Raising a lower bound a few operators at a time: 3 electrons in 4 orbitals of Si₄⁻ as a straight chain with spacing 2.20 Å

Si₄⁻, as a straight chain with spacing 2.20 Å. We keep 3 electrons in 4 localized ROHF/cc-pVDZ orbitals of the doublet, and freeze the other 54. Filled in the mean field: 1 = π(Si2–Si3). Half filled: 2 = p(Si1) + p(Si2) − p(Si3) − p(Si4). Empty: 3 = π*(Si1–Si2), 4 = π*(Si3–Si4).

Let a_p and b_p remove an up and a down electron from orbital p, and E_pq = a_p†a_q + b_p†b_q. Then H = Σ h_pq E_pq + ½ Σ (pq|rs) (E_pq E_rs − δ_qr E_ps) is defined by these rounded integrals, with h_pq = h_qp and (pq|rs) = (qp|rs) = (rs|pq). Any others are set to zero. That can drop small repulsion integrals. With that and the rounding, this H is only a model of the active space. Energies are in millihartree.
h11 = −548, h22 = −438, h33 = −306, h44 = −306, h13 = 40, h14 = −40, h23 = 43, h24 = 43, h34 = 14
(11|11) = 244, (11|22) = 204, (11|33) = 208, (11|44) = 208, (22|22) = 206, (22|33) = 203, (22|44) = 203, (33|33) = 288, (33|44) = 135, (44|44) = 288
(12|12) = 62, (13|13) = 35, (14|14) = 35, (23|23) = 49, (24|24) = 49, (34|34) = 9
(11|13) = −27, (11|14) = 27, (11|23) = −30, (11|24) = −30, (11|34) = 20, (22|23) = −5, (22|24) = −5, (22|34) = 4, (33|12) = 62, (33|13) = −11, (33|14) = −4, (33|23) = 34, (33|24) = −42, (33|34) = 4, (44|12) = −62, (44|13) = 4, (44|14) = 11, (44|23) = −42, (44|24) = 34, (44|34) = 4
(12|13) = −16, (12|14) = −16, (12|23) = 26, (12|24) = −26, (13|14) = 2, (13|23) = 26, (13|24) = 9, (13|34) = −11, (14|23) = −9, (14|24) = −26, (14|34) = 11, (23|24) = −8, (23|34) = −13, (24|34) = −13

E₀ is the lowest energy of this finite-basis H for 3 electrons with total spin 1/2. ⟨H⟩ is linear in the moments γ_pq = ⟨E_pq⟩ and Γ(pq|rs) = ⟨E_pq E_rs⟩ − δ_qr γ_ps, the spin-free one- and two-electron reduced density matrices (RDMs). As H is real, we can take the state to be real, with γ_pq = γ_qp and Γ(pq|rs) = Γ(rs|pq) = Γ(qp|sr). Minimizing ⟨H⟩ over all values of the moments that meet a chosen set of necessary conditions is a semidefinite program, and gives a lower bound (the variational 2-RDM method, or bootstrap).

Our operators are the excitations E_pq, the triplet excitations M_pq = √6 b_p†a_q, the singlet pairs S_pq = b_q a_p + b_p a_q, the triplet pairs T_pq = √6 a_q a_p, the hole pairs S† and T†, and c_p = √2 a_p and c†. The square roots only clear fractions. Averaging a state over all directions of its spin leaves γ and Γ unchanged, so we always do so, for trial states too. Then γ and Γ determine the averages of our operators' products. Normal ordering gives
⟨E_pq†E_rs⟩ = δ_pr γ_qs + Γ(qp|rs)
⟨M_pq†M_rs⟩ = 3δ_pr γ_qs − Γ(qp|rs) − 2Γ(qs|rp)
⟨S_pq†S_rs⟩ = Γ(pr|qs) + Γ(ps|qr)
⟨T_pq†T_rs⟩ = Γ(pr|qs) − Γ(ps|qr)
For holes, add 2δ_pq w_rs + 2δ_rs w_pq − δ_ps w_rq − δ_rq w_ps to each Γ(pq|rs), where w = δ − γ.

The N-representability conditions that we impose are:
- Sum rules, two for the number of electrons and one for the total spin: Σ γ_pp = 3, Σ_r Γ(pq|rr) = 2γ_pq and Σ Γ(pq|qp) = 0.
- Box bounds: 0 ≤ γ_pp ≤ 2, 0 ≤ Γ(pp|qq) ≤ 4, and any other γ is within ±1 and Γ within ±2.
- ⟨A†A⟩ ≥ 0 for each single operator A above.
- The square O†O has ⟨O†O⟩ ≥ 0 for every real combination O of the operators in a chosen basis, so that their moment matrix ⟨A†B⟩ is positive semidefinite. It has a block for each type of operator, and the constant 1 counts as type E. Complete blocks give the P (S, T), Q (S†, T†) and G (E, M) conditions.

This H is small enough to diagonalize, so we do that first. To make a trial state, we take the main kets of the exact lowest state, and optimize and round their amplitudes. This trial state, which we don't normalize, gives an upper bound. In its kets, pq creates the singlet pair a_p†b_q† + a_q†b_p†, pp creates a_p†b_p†, and a lone p creates a_p†.
ψ = 50|11 2⟩ − 4|33 2⟩ − 4|44 2⟩ + 3|11 3⟩ + 3|11 4⟩ − 3|12 3⟩ + 3|12 4⟩ + 3|33 1⟩ − 3|44 1⟩ − 2|22 3⟩ − 2|22 4⟩ + 2|23 1⟩ − 2|24 1⟩ − |13 4⟩
Its energy is U ≈ −962.019, and its correlation energy, counted from its first ket, is 18.0. The orbitals hold 1.93, 0.99, 0.04 and 0.04 electrons. By the gap we mean U minus the lower bound, and by a gain or loss a rise or fall of the lower bound. We also solve with complete blocks beforehand, and use that bound and E₀ to judge our progress and decide when to stop.

We start with the operators that come nearest to annihilating ψ, those whose ⟨A†A⟩ in ψ is under 0.5 times its average over all states with this number and spin:
Block E: E12, E13, E14, E23, E24, E33, E34, E43, E44
Block M: all but M21, M22, M31, M32, M41 and M42
Block S: all but S11 and S12
Block S†: S11†, S12†, S13†, S14†, S22†
Block T: all but T12
Block T†: T12†, T13†, T14†
Block c: c3, c4
Block c†: c1†
The bound is then −1771.

At each step we look for single operators or small groups that would rule out the current minimizer, and shortlist them, mainly by cheap estimates that use ψ. We try each candidate by solving again, and keep the one that raises the bound most per operator. Those that we show or work through are picked afterwards: the winner, and a sample that favours large gains and violations. Choices are made before rounding, and ties or very near ties are broken arbitrarily. Gains, losses and computed bounds follow from the rounded gaps, so a very small gain or loss shows as zero. Moments, matrix entries, weights and other diagnostics are each rounded from unrounded values, so they can disagree in the last digits, or show as zero when small. Numbers are computed in floating point unless they are called proved. Proved bounds are rounded outwards, and the windows between them come from the printed numbers, as do percentages. By the minimizer we mean the optimal moments, taken near their analytic centre if they aren't unique.

The dual solution is a certificate: it writes ⟨H⟩ as the bound plus nonnegative terms, such as weighted squares. A term's slack is its value in ψ, so the slacks add up to the gap and show where the bound, or ψ, falls short. In a tight certificate, an operator's square can therefore have a large weight only if the operator nearly annihilates ψ. A certificate's split into squares isn't unique, so squares that we quote in different places can come from different splits.

Step 1. The gap is 809. We try 31 candidates, and show 7.
Terms with most slack, taking at most one from each block: 52(2 + Γ(13|23)) has 101; 52(2 − Γ(14|24)) has 101; 52(2 + Γ(12|23)) has 96.
(a) The minimizer has Γ(13|14) = −2 (0.00 in ψ; coefficient 4 in ⟨H⟩, counting every term with this moment) and Γ(13|13) = −2 (−0.15 in ψ; coefficient 35 in ⟨H⟩). For A = M31, B = M13 and C = M14,
⟨A†A⟩ = 3γ11 − 2Γ(11|33) − Γ(13|31) = 3.03
⟨A†B⟩ = −3Γ(13|13) = 6, ⟨B†B⟩ = 3γ33 − 2Γ(11|33) − Γ(13|31) = 0.63
⟨A†C⟩ = −3Γ(13|14) = 6, ⟨B†C⟩ = 3γ34 − 2Γ(11|34) − Γ(13|41) = −0.27, ⟨C†C⟩ = 3γ44 − 2Γ(11|44) − Γ(14|41) = 0.63
So O = A − 0.8B − 0.8C has ⟨O†O⟩ = −16, against 5.1 in ψ.
Adding M31 would constrain Γ(13|23), Γ(13|13), Γ(12|13), Γ(14|23) and 4 more, whose box-bound terms have slack 101 + 65 + 63 + 36 + 96 = 361. It gains 263.
(b) The minimizer has Γ(13|23) = −2 (−0.06 in ψ; coefficient 52 in ⟨H⟩), Γ(14|24) = 2 (0.06 in ψ; coefficient −52 in ⟨H⟩), Γ(11|22) = 0.89, Γ(12|21) = −0.61, Γ(33|33) = 0.13, Γ(34|34) = 0.06 and Γ(44|44) = 0.13. For O = S12 + 0.7 S33 − 0.7 S44,
⟨O†O⟩ = [Γ(11|22) + Γ(12|21)] + 0.98Γ(33|33) + 0.98Γ(44|44) + 2.8Γ(13|23) − 2.8Γ(14|24) − 1.96Γ(34|34) = 0.28 + 0.13 + 0.13 − 5.60 − 5.60 − 0.12 = −10.78, against 0.7 in ψ.
Adding S12 would constrain Γ(13|23), Γ(14|24), Γ(12|23), Γ(12|24) and 4 more, whose box-bound terms have slack 101 + 101 + 96 + 96 + 75 = 469. It gains 410.
Gains from other candidates: E11 → 42; E21 → 319; M21 → 136; M41 → 263; S44† → 186.
We keep S12. The new certificate has S12 in the square of S23 − S24 + 0.65 S12 − 0.5 S44 + …, with weight 40, and its cross terms with S12 supply all of the coefficient −52 of Γ(14|24) in ⟨H⟩.

Step 2. The gap is 399. We try 33 candidates, and show 10.
Slack in each block or other part of the certificate, leaving out any that rounds to zero: box bounds 385, E 5, M 1, S 4, S† 3, T 1.
Terms with most slack: 35(2 + Γ(13|13)) has 65; 35(2 + Γ(14|14)) has 65.
(a) The minimizer has Γ(12|13) = 2 (0.04 in ψ; coefficient −32 in ⟨H⟩), Γ(12|14) = 2 (0.04 in ψ; coefficient −32 in ⟨H⟩), Γ(11|11) = 1.84, Γ(22|33) = 0.05, Γ(22|34) = −0.03, Γ(22|44) = 0.05, Γ(23|32) = 0.02, Γ(23|42) = −0.04 and Γ(24|42) = 0.02. For O = S11 − S23 − S24,
⟨O†O⟩ = 2Γ(11|11) + [Γ(22|33) + Γ(23|32)] + [Γ(22|44) + Γ(24|42)] − 4Γ(12|13) − 4Γ(12|14) + 2[Γ(22|34) + Γ(23|42)] = 3.68 + 0.07 + 0.07 − 8.00 − 8.00 − 0.14 = −12.32, against 3.5 in ψ.
Adding S11 would constrain Γ(13|13), Γ(14|14), Γ(12|13), Γ(12|14) and Γ(13|14), whose box-bound terms have slack 65 + 65 + 63 + 63 + 8 = 264. It gains 303.
(b) The minimizer has Γ(13|14) = −2 (0.00 in ψ; coefficient 4 in ⟨H⟩), Γ(13|13) = −2 (−0.15 in ψ; coefficient 35 in ⟨H⟩), γ11 = 1.89, γ33 = 0.06, γ34 = −0.03, γ44 = 0.06, Γ(13|31) = −0.04, Γ(13|41) = 0.04 and Γ(14|41) = −0.04. For O = E13 + E14 + E31,
⟨O†O⟩ = [γ33 + Γ(13|31)] + [γ44 + Γ(14|41)] + [γ11 + Γ(13|31)] + 2[γ34 + Γ(13|41)] + 2Γ(13|13) + 2Γ(13|14) = 0.02 + 0.02 + 1.85 + 0.02 − 4.00 − 4.00 = −6.09, against 1.6 in ψ.
Adding E31 would constrain Γ(13|13), Γ(12|13), Γ(13|24), γ13 and 2 more, whose box-bound terms have slack 65 + 63 + 35 + 26 + 34 = 223. It gains 231.
(c) The minimizer has Γ(11|33) = 0.05 and Γ(11|44) = 0.05. For O = M13 − 0.6 M41,
⟨O†O⟩ = [3γ33 − 2Γ(11|33) − Γ(13|31)] + 0.36[3γ11 − 2Γ(11|44) − Γ(14|41)] + 3.6Γ(13|14) = 0.12 + 2.02 − 7.20 = −5.06, against 2.2 in ψ.
Adding M41 would constrain Γ(14|14), Γ(12|14), Γ(14|23), Γ(13|24) and 3 more, whose box-bound terms have slack 65 + 63 + 36 + 35 + 59 = 258. It gains 192.
Gains from other candidates: E11 → 46; E22 → 28; E32 → 91; M31 → 192; S23† → 86; T12 → 116; c1 → 31.
We keep S11, which takes a singlet pair from π(Si2–Si3). The new certificate has S11 in the square of S33 + S44 − 0.91 S23 + 0.66 S11 + …, with weight 13, and its cross terms with S11 supply all of the coefficient 35 of Γ(13|13) in ⟨H⟩.

Step 3. The gap is 95.9. We try 22 candidates, and show 12.
Slack by part: box bounds 71, E 5, M 1, S 14, S† 3, T 2.
(a) The minimizer has Γ(13|24) = −2 (−0.04 in ψ; coefficient 18 in ⟨H⟩), γ11 = 1.80, γ44 = 0.14, Γ(13|31) = −0.06 and Γ(24|42) = 0.03. For O = E24 + 0.7 E31,
⟨O†O⟩ = [γ44 + Γ(24|42)] + 0.49[γ11 + Γ(13|31)] + 1.4Γ(13|24) = 0.17 + 0.85 − 2.80 = −1.78, against 0.92 in ψ.
Adding E31 would constrain Γ(13|24), whose box-bound term has slack 35. It gains 62.6.
(b) The minimizer has Γ(14|23) = 2 (0.02 in ψ; coefficient −18 in ⟨H⟩), Γ(11|22) = 1.61, Γ(12|21) = −0.88, Γ(33|44) = 0.01 and Γ(34|43) = 0.01. For O = T34 + 0.7 T12,
⟨O†O⟩ = [Γ(33|44) − Γ(34|43)] + 0.49[Γ(11|22) − Γ(12|21)] + 1.4[Γ(13|24) − Γ(14|23)] = 0.00 + 1.22 − 5.60 = −4.38, against 1.3 in ψ.
Adding T12 would constrain Γ(14|23) and Γ(13|24), whose box-bound terms have slack 36 + 35 = 71. It gains 74.0.
Gains from other candidates: E22 → 2.1; E32 → 69.8; E41 → 62.6; E42 → 69.8; M21 → 3.0; M22 → 5.5; M32 → 28.8; M41 → 23.1; S33† → 1.9; T34† → 46.2.
We keep T12. The new certificate has T12 in the square of T34 + 0.4 T23 − 0.4 T24 + 0.27 T12 + …, with weight 33, and its cross terms with T12 supply all of the coefficient 18 of Γ(13|24) in ⟨H⟩.

Step 4. The gap is 21.89. We try 21 candidates, and show 9.
Terms with most slack: the square of S23 + 0.99 S24 − 0.77 S44 − 0.76 S33 + … with weight 21 has 7; the square of T34 + 0.23 T12 + 0.17 T23 − 0.16 T24 + … with weight 41 has 3.6.
(a) The minimizer has Γ(14|23) = 0.24 (0.02 in ψ; coefficient −18 in ⟨H⟩) and Γ(14|32) = 0.03 (−0.01 in ψ; coefficient −18 in ⟨H⟩). For A = E14, B = E23 and C = E41,
⟨A†A⟩ = γ44 + Γ(14|41) = 0.0707
⟨A†B⟩ = Γ(14|32) = 0.0349, ⟨B†B⟩ = γ33 + Γ(23|32) = 0.154
⟨A†C⟩ = Γ(14|14) = −0.258, ⟨B†C⟩ = Γ(14|23) = 0.244, ⟨C†C⟩ = γ11 + Γ(14|41) = 1.75
So O = A − 0.6B + 0.2C has ⟨O†O⟩ = −0.0075, against 0.052 in ψ.
Adding E41 gains 2.50.
(b) The minimizer has Γ(12|14) = 0.22 (0.04 in ψ; coefficient −32 in ⟨H⟩) and Γ(12|13) = 0.22 (0.04 in ψ; coefficient −32 in ⟨H⟩). For A = E14, B = E13, C = E23 and D = E21,
⟨A†A⟩ = γ44 + Γ(14|41) = 0.07
⟨A†B⟩ = γ34 + Γ(13|41) = 0.024, ⟨B†B⟩ = γ33 + Γ(13|31) = 0.07
⟨A†C⟩ = Γ(14|32) = 0.035, ⟨B†C⟩ = Γ(13|32) = 0.02, ⟨C†C⟩ = γ33 + Γ(23|32) = 0.15
⟨A†D⟩ = Γ(12|14) = 0.22, ⟨B†D⟩ = Γ(12|13) = 0.22, ⟨C†D⟩ = γ13 + Γ(12|23) = −0.22, ⟨D†D⟩ = γ11 + Γ(12|21) = 0.91
So O = A + 0.9B − 0.8C − 0.6D has ⟨O†O⟩ = −0.20, against 0.19 in ψ.
Adding E21 gains 9.10.
Gains from other candidates: M21 → 0.66; M21, M32 and M42 → 2.66; M31 → 0.36; M32 → 0.07; S23†, S24† and S33† → 5.16; S33† → 0.82; S44† → 0.82.
We keep E21.

Step 5. The gap is 12.79. We try 22 candidates, and show 9.
Slack by part: E 3.9, M 0.4, S 2.8, S† 1.1, T 4.6.
Terms with most slack: the square of E12 + 0.43 E34 − 0.43 E43 + 0.36 E23 + … with weight 54 has 3.2; the square of T34 − 0.19 T24 + 0.19 T23 + 0.19 T12 + … with weight 41 has 2.8.
(a) The minimizer has Γ(12|21) = −0.980 (−0.92 in ψ; coefficient 62 in ⟨H⟩), Γ(13|24) = −0.231 (−0.04 in ψ; coefficient 18 in ⟨H⟩), Γ(12|31) = −0.001 (−0.06 in ψ; coefficient −32 in ⟨H⟩), γ22 = 0.991, γ23 = −0.009, γ33 = 0.07, Γ(12|24) = 0.157, Γ(13|31) = 0.00 and Γ(24|42) = 0.01. For O = E12 − 0.5 E13 − 0.3 E42,
⟨O†O⟩ = [γ22 + Γ(12|21)] + 0.25[γ33 + Γ(13|31)] + 0.09[γ22 + Γ(24|42)] − [γ23 + Γ(12|31)] − 0.6Γ(12|24) + 0.3Γ(13|24) = 0.011 + 0.018 + 0.090 + 0.010 − 0.094 − 0.069 = −0.034, against 0.052 in ψ.
Adding E42 gains 0.97.
(b) The minimizer has Γ(12|21) = −0.98 (−0.92 in ψ; coefficient 62 in ⟨H⟩) and Γ(11|22) = 1.86 (1.91 in ψ). For A = S12†, B = S13†, C = S11† and D = S24†,
⟨A†A⟩ = 2 − γ11 − γ22 + Γ(11|22) + Γ(12|21) = 0.023
⟨A†B⟩ = −γ23 + Γ(11|23) + Γ(12|31) = 0.032, ⟨B†B⟩ = 2 − γ11 − γ33 + Γ(11|33) + Γ(13|31) = 0.09
⟨A†C⟩ = −2γ12 + 2Γ(11|12) = 0, ⟨B†C⟩ = −2γ13 + 2Γ(11|13) = 0.035, ⟨C†C⟩ = 4 − 4γ11 + 2Γ(11|11) = 0.19
⟨A†D⟩ = −γ14 + Γ(12|24) + Γ(14|22) = 0.153, ⟨B†D⟩ = Γ(12|34) + Γ(14|32) = 0.00, ⟨C†D⟩ = 2Γ(12|14) = 0.20, ⟨D†D⟩ = 2 − γ22 − γ44 + Γ(22|44) + Γ(24|42) = 0.97
So O = A − 0.4B + 0.3C − 0.2D has ⟨O†O⟩ = −0.026, against 0.045 in ψ.
Adding S24† gains 0.39.
Gains from other candidates: E31 and E42 → 2.27; E32 → 0.97; E41 → 0.67; S23† → 0.39; S23† and S44† → 0.93; S33† → 0.23; S44† → 0.23.
We keep E31 and E42.

Step 6. The gap is 10.52. We try 22 candidates, and show 9.
(a) The minimizer has Γ(14|23) = 0.23 (0.02 in ψ; coefficient −18 in ⟨H⟩) and Γ(12|41) = −0.01 (−0.06 in ψ; coefficient −32 in ⟨H⟩). For A = E12, B = E14, C = E32 and D = E41,
⟨A†A⟩ = γ22 + Γ(12|21) = 0.022
⟨A†B⟩ = γ24 + Γ(12|41) = −0.012, ⟨B†B⟩ = γ44 + Γ(14|41) = 0.062
⟨A†C⟩ = Γ(12|23) = −0.18, ⟨B†C⟩ = Γ(14|23) = 0.23, ⟨C†C⟩ = γ22 + Γ(23|32) = 1.02
⟨A†D⟩ = Γ(12|14) = 0.13, ⟨B†D⟩ = Γ(14|14) = −0.24, ⟨C†D⟩ = Γ(14|32) = 0.01, ⟨D†D⟩ = γ11 + Γ(14|41) = 1.86
So O = A − B + 0.4C − 0.2D has ⟨O†O⟩ = −0.13, against 0.092 in ψ.
Adding E32 and E41 gains 3.40, and separately they gain 1.49 and 1.31.
(b) The minimizer has Γ(12|21) = −0.987 (−0.92 in ψ; coefficient 62 in ⟨H⟩), γ23 = 0.025 (0.058 in ψ; coefficient 86 in ⟨H⟩), γ22 = 1.009, γ33 = 0.07, Γ(12|23) = −0.185, Γ(12|31) = −0.052, Γ(13|23) = −0.11, Γ(13|31) = 0.00 and Γ(23|32) = 0.01. For O = E12 + 0.5 E13 + 0.2 E32,
⟨O†O⟩ = [γ22 + Γ(12|21)] + 0.25[γ33 + Γ(13|31)] + 0.04[γ22 + Γ(23|32)] + [γ23 + Γ(12|31)] + 0.4Γ(12|23) + 0.2Γ(13|23) = 0.022 + 0.018 + 0.041 − 0.027 − 0.074 − 0.022 = −0.042, against 0.035 in ψ.
Adding E32 gains 1.49.
Gains from other candidates: the constant → 0.22; E41 → 1.31; M21 → 0.06; S23†, S24† and S33† → 1.57; S33† → 0.14; S34† → 0.01; S44† → 0.39.
We keep E32 and E41. To see why E14 and E41 go together, note that E14|44 2⟩ = E41|11 2⟩. These kets have amplitudes −4 and 50 in ψ, so they cancel in E14 + 0.08 E41. Its square averages to 0.0058 in ψ, against 0.018 for E14 alone. The new certificate has E41 in the square of E14 − 0.9 E12 − 0.75 E23 + 0.18 E41 + …, with weight 25, and its cross terms with E41 supply −6.7 of the coefficient −18 of Γ(14|23) in ⟨H⟩.

In tables, O combines the new operators, and perhaps some already in the basis, so that its square has a negative average at the minimizer.

Step 7. The gap is 7.12. We try 23 candidates, and show 7.
Slack by part: E 2.5, M 0.7, S 1.3, S† 1.4, T 1.2.
The off-diagonal moments that lower the minimizer's energy most, relative to ψ, are Γ(12|21) = −1.02 (−0.92 in ψ; coefficient 62 in ⟨H⟩), Γ(11|13) = 0.05 (0.01 in ψ; coefficient −54 in ⟨H⟩) and Γ(11|14) = −0.05 (−0.01 in ψ; coefficient 54 in ⟨H⟩).
add | O | ⟨O†O⟩ | in ψ | gain
M22, M31, M41 | M13 − M14 − 0.2 M22 − 0.1 M31 + 0.1 M41 | −0.063 | 0.033 | 0.50
M41 | M14 − 0.5 M13 + 0.5 M23 − 0.2 M11 − 0.2 M34 − 0.13 M41 | −0.0086 | 0.078 | 0.11
S23† | S12† + 0.2 S23† | −0.019 | 0.046 | 0.26
S23†, S33†, S44† | S11† − S12† − 0.3 S23† + 0.1 S33† + 0.1 S44† | −0.10 | 0.039 | 1.73
S24†, S33†, S44† | S11† + S12† − 0.3 S24† + 0.1 S33† + 0.1 S44† | −0.10 | 0.039 | 1.73
S33†, S44† | S11† + 0.6 S22† + 0.1 S33† + 0.1 S44† | −0.061 | 0.016 | 1.25
S44† | S11† − 0.9 S12† + 0.7 S22† + 0.1 S44† | −0.043 | 0.076 | 0.53
We keep S33† and S44†. Note that S11†|33 2⟩ = S33†|11 2⟩. These kets have amplitudes −4 and 50 in ψ, so they cancel in S11† + 0.08 S33†. Its square averages to 0.037 in ψ, against 0.060 for S11† alone. The new certificate has S33† in the square of S11† + 0.62 S22† + 0.37 S12† + 0.11 S33† + …, with weight 15, and its cross terms with S33† supply 6.5 of the coefficient 35 of Γ(13|13) in ⟨H⟩.

Step 8. The gap is 5.87. We try 19 candidates, and show 9.
Terms with most slack: the square of E12 − 0.52 E14 + 0.44 E23 − 0.4 E13 + … with weight 50 has 1.2; the square of S12† − 0.05 S13† − 0.05 S14† + 0.04 S33† + … with weight 16 has 1.0; the square of S23 + 0.99 S24 + 0.84 S13 − 0.79 S14 + … with weight 20 has 0.9.
(a) The minimizer has Γ(12|21) = −1.00 (−0.92 in ψ; coefficient 62 in ⟨H⟩) and Γ(11|11) = 1.75 (1.90 in ψ). For A = S12†, B = S11†, C = S23† and D = S44†,
⟨A†A⟩ = 2 − γ11 − γ22 + Γ(11|22) + Γ(12|21) = 0.013
⟨A†B⟩ = −2γ12 + 2Γ(11|12) = 0, ⟨B†B⟩ = 4 − 4γ11 + 2Γ(11|11) = 0.10
⟨A†C⟩ = −γ13 + Γ(12|23) + Γ(13|22) = −0.155, ⟨B†C⟩ = 2Γ(12|13) = 0.14, ⟨C†C⟩ = 2 − γ22 − γ33 + Γ(22|33) + Γ(23|32) = 0.94
⟨A†D⟩ = 2Γ(14|24) = 0.15, ⟨B†D⟩ = 2Γ(14|14) = −0.36, ⟨C†D⟩ = 2Γ(24|34) = −0.03, ⟨D†D⟩ = 4 − 4γ44 + 2Γ(44|44) = 3.88
So O = A − 0.5B + 0.2C − 0.1D has ⟨O†O⟩ = −0.040, against 0.031 in ψ.
Adding S23† gains 0.48.
(b) The minimizer has Γ(12|21) = −1.00 (−0.92 in ψ; coefficient 62 in ⟨H⟩) and γ22 = 1.05 (0.99 in ψ). For A = S12†, B = S24† and C = S44†,
⟨A†A⟩ = 2 − γ11 − γ22 + Γ(11|22) + Γ(12|21) = 0.013
⟨A†B⟩ = −γ14 + Γ(12|24) + Γ(14|22) = 0.155, ⟨B†B⟩ = 2 − γ22 − γ44 + Γ(22|44) + Γ(24|42) = 0.94
⟨A†C⟩ = 2Γ(14|24) = 0.15, ⟨B†C⟩ = −2γ24 + 2Γ(24|44) = −0.08, ⟨C†C⟩ = 4 − 4γ44 + 2Γ(44|44) = 3.88
So O = A − 0.2B − 0.04C has ⟨O†O⟩ = −0.018, against 0.040 in ψ.
Adding S24† gains 0.48.
Gains from other candidates: the constant and E22 → 0.79; E11 → 0.39; E11 and E22 → 0.79; M21 → 0.01; M21, M32 and M42 → 0.12; M22 and M41 → 0.04; S34† → 0.04.
We keep S23†. Note that S12†|12 3⟩ = 2 S23†|11 2⟩ and S12†|23 1⟩ = −S23†|11 2⟩. In ψ, |12 3⟩, |23 1⟩ and |11 2⟩ have amplitudes −3, 2 and 50, so they cancel in S12† + 0.16 S23†. Its square averages to 0.044 in ψ, against 0.068 for S12† alone. The new certificate has S23† in the square of S12† − 0.42 S11† − 0.23 S22† + 0.17 S23† + …, with weight 17, and its cross terms with S23† supply −2.6 of the coefficient −10 of Γ(22|23) in ⟨H⟩.

Step 9. The gap is 5.39. We try 19 candidates, and show 9.
The minimizer has Γ(11|11) = 1.79 (1.90 in ψ) and Γ(11|12) = −0.027 (0.000 in ψ; coefficient 0 in ⟨H⟩). For A = S12†, B = S11†, C = S24† and D = S33†,
⟨A†A⟩ = 2 − γ11 − γ22 + Γ(11|22) + Γ(12|21) = 0.033
⟨A†B⟩ = −2γ12 + 2Γ(11|12) = −0.019, ⟨B†B⟩ = 4 − 4γ11 + 2Γ(11|11) = 0.103
⟨A†C⟩ = −γ14 + Γ(12|24) + Γ(14|22) = 0.160, ⟨B†C⟩ = 2Γ(12|14) = 0.16, ⟨C†C⟩ = 2 − γ22 − γ44 + Γ(22|44) + Γ(24|42) = 0.95
⟨A†D⟩ = 2Γ(13|23) = −0.15, ⟨B†D⟩ = 2Γ(13|13) = −0.35, ⟨C†D⟩ = 2Γ(23|43) = −0.03, ⟨D†D⟩ = 4 − 4γ33 + 2Γ(33|33) = 3.88
So O = A + 0.7B − 0.3C + 0.1D has ⟨O†O⟩ = −0.059, against 0.033 in ψ.
Adding S24† gains 0.70.
Gains from other candidates: the constant → 0.29; the constant and E22 → 0.68; E11 → 0.37; M21 → 0.00; M21, M32 and M42 → 0.11; M21 and M42 → 0.03; M22 → 0.00; M32 → 0.01.
We keep S24†. Note that S12†|12 4⟩ = 2 S24†|11 2⟩ and S12†|24 1⟩ = −S24†|11 2⟩. In ψ, |12 4⟩, |24 1⟩ and |11 2⟩ have amplitudes 3, −2 and 50, so they cancel in S12† − 0.16 S24†. Its square averages to 0.043 in ψ, against 0.068 for S12† alone. The new certificate has S24† in the square of S12† + 0.46 S11† + 0.22 S22† − 0.18 S24† + …, with weight 21, and its cross terms with S24† supply −7.0 of the coefficient −32 of Γ(12|14) in ⟨H⟩.

Step 10. The gap is 4.69. We try 11 candidates, and show 3.
Slack by part: E 2.09, S 0.63, S† 0.72, T 1.25.
Off the diagonal, the energy is lowered most by Γ(11|13) = 0.05 (0.01 in ψ; coefficient −54 in ⟨H⟩), Γ(11|14) = −0.05 (−0.01 in ψ; coefficient 54 in ⟨H⟩), Γ(12|21) = −0.957 (−0.922 in ψ; coefficient 62 in ⟨H⟩) and Γ(14|23) = 0.13 (0.02 in ψ; coefficient −18 in ⟨H⟩).
add | O | ⟨O†O⟩ | in ψ | gain
E11 | (no short one found with round coefficients and a sizeable violation) | – | – | 0.34
M21, M32, M42 | M13 + 0.9 M14 − 0.5 M23 + 0.16 M21 − 0.1 M32 + 0.1 M42 | −0.012 | 0.071 | 0.10
S34† | S11† − 0.13 S23† − 0.13 S24† + 0.1 S33† + 0.1 S44† − 0.08 S34† | −0.0028 | 0.023 | 0.14
We keep E11, which counts the electrons in π(Si2–Si3).

With 13 operators added, the bound is −966.37 and the gap is 4.35. We stop here, because little is left to gain in this way.

Gains from completing one block: E → 0.10; M → 0.28; S† → 0.10; T† → 0.00.
Completing every block, which gives all of P, Q and G, would leave a gap of 3.77. Adding the T1 and T2 conditions as well, ⟨O†O + OO†⟩ ≥ 0 for every cubic O, would leave 0.387.

The sum-of-squares certificate for the conditions that we chose, rounded to rational numbers and verified in exact arithmetic, proves E₀ ≥ −966.38. These are some of its main squares:
weight | operator | slack
56 | S23 + 0.73 S13 + 0.49 S33 + 0.23 S22 + … | 0.08
56 | S24 − 0.72 S14 + 0.52 S44 − 0.24 S33 + … | 0.05
49 | E12 − 0.38 E13 − 0.38 E14 + 0.24 E33 + … | 0.98
34 | S44 + 0.44 S14 + 0.42 S33 + 0.31 S13 + … | 0.10
28 | S33 − 0.66 S13 − 0.63 S14 + 0.23 S12 + … | 0.10
24 | S11† + 0.48 S22† − 0.2 S13† + 0.2 S14† + … | 0.45
Since S23 takes an electron from the nearly empty π*(Si1–Si2), it nearly annihilates ψ, and its square averages to only 0.026 there.

With the trial state, we have proved −966.38 ≤ E₀ ≤ −962.01, a window of 4.37, or 24% of ψ's correlation energy. Our earlier diagonalization gave E₀ ≈ −962.33, so the lower bound is off by 4.05 and the upper by 0.32.